Lattice gas on a chain with the infinite-range repulsion 216/r³, altered at short range

Each site of an infinite chain holds at most one classical particle, and every pair at distance r costs V(r) = 216/r³, except that V(1) = 27. Bound the least energy per site, E₀, over all configurations of density θ = 1/5, 4/11, 3/5 or 7/10.

Bounds, including those on the terms of a sum, are rounded outwards (lower ones down, upper ones up). Gaps come from the printed bounds.

Number the particles along the chain. The distance from one to its k-th successor is an integer with mean k/θ. If a potential U is convex, Jensen's inequality says that it costs least when that distance takes only the two nearest integers. Summing over k gives Hubbard's lower bound.

Here V = 27, 27, 8, 27/8, 1.728, 1, … is not convex, as its second difference is −19 at r = 2. The greatest convex U below V differs from it in U(2) = 35/2.

Another bound treats distances below R exactly, by a linear program over the frequencies of R-site windows. The positive tail can be dropped, or kept as a convex potential by extending it linearly inwards. For R = 2 the extension is 46 at r = 1, which leaves −19 for the windows. Hubbard's bound on the convex part is then added to theirs.

At θ = 1/5, k = 1 costs at least U(5) = 1.728 per particle. Each further step in k adds 5 to the distances, and all those terms add at least 0.34915. The sum, times θ, gives E₀ ≥ 0.41543. Particles at ⌊k/θ⌋ repeat 10000 and have just these distances, at all of which U = V, so they are a ground state, and the same series, rounded up, gives E₀ ≤ 0.41544.

At θ = 4/11, k = 1 to 4 cost at least (U(2) + 3U(3))/4 = 10.375, (U(5) + U(6))/2 = 1.364, (3U(8) + U(9))/4 ≥ 0.39048 and U(11) ≥ 0.16228 per particle. Each further 4 in k adds 11 to the distances, and all those terms add at least 0.25432. The sum, times θ, gives E₀ ≥ 4.5622. The most even pattern, 10100100100 repeated, has E ≤ 5.4259. Domains that repeat 100 on 3/11 and 1100100100100100 on 8/11 of the chain do better, with E ≤ 4.6617. So Hubbard's bound leaves a gap of 2.1% of that energy. The table gives the lower bounds from windows, with their gaps.

R | tail dropped | tail kept
2 | 0 (100%) | −1.4833 (132%)
6 | 4.0795 (12%) | 4.6457 (0.34%)
8 | 4.4381 (4.8%) | 4.6569 (0.10%)
10 | 4.5054 (3.4%) | 4.6569 (0.10%)

So 4.6569 ≤ E₀ ≤ 4.6617.

At θ = 3/5, k = 1 to 3 cost at least (U(1) + 2U(2))/3 ≥ 20.6666, (2U(3) + U(4))/3 ≥ 6.4583 and U(5) = 1.728 per particle. Each further 3 in k adds 5 to the distances, and all those terms add at least 1.9006. The sum, times θ, gives E₀ ≥ 18.452. The most even pattern, 11010 repeated, has E ≤ 22.253. Repeating 1101101100 does better, with E ≤ 20.547. So Hubbard's bound leaves a gap of 10%.

R | tail dropped | tail kept
2 | 5.400 (74%) | 14.652 (29%)
6 | 19.195 (6.6%) | 20.536 (0.054%)
8 | 19.910 (3.1%) | 20.544 (0.015%)
10 | 20.083 (2.3%) | 20.544 (0.015%)

So 20.544 ≤ E₀ ≤ 20.547.

At θ = 7/10, k = 1 to 7 cost at least (4U(1) + 3U(2))/7 ≥ 22.9285, (U(2) + 6U(3))/7 ≥ 9.3571, (5U(4) + 2U(5))/7 ≥ 2.9044, (2U(5) + 5U(6))/7 = 1.208, (6U(7) + U(8))/7 ≥ 0.6000, (3U(8) + 4U(9))/7 ≥ 0.3501 and U(10) = 0.216 per particle. Each further 7 in k adds 10 to the distances, and all those terms add at least 0.6589. The sum, times θ, gives E₀ ≥ 26.756. The most even pattern, 1110110110 repeated, has E ≤ 30.557. No period of up to 18 sites does better. So Hubbard's bound leaves a gap of 12%.

R | tail dropped | tail kept
2 | 10.800 (65%) | 24.856 (19%)
6 | 28.778 (5.8%) | 30.556 (0.0033%)
8 | 29.630 (3.0%) | 30.556 (0.0033%)
10 | 29.943 (2.0%) | 30.556 (0.0033%)

So 30.556 ≤ E₀ ≤ 30.557, which meet to within rounding.

The linear programs took 0.5 s.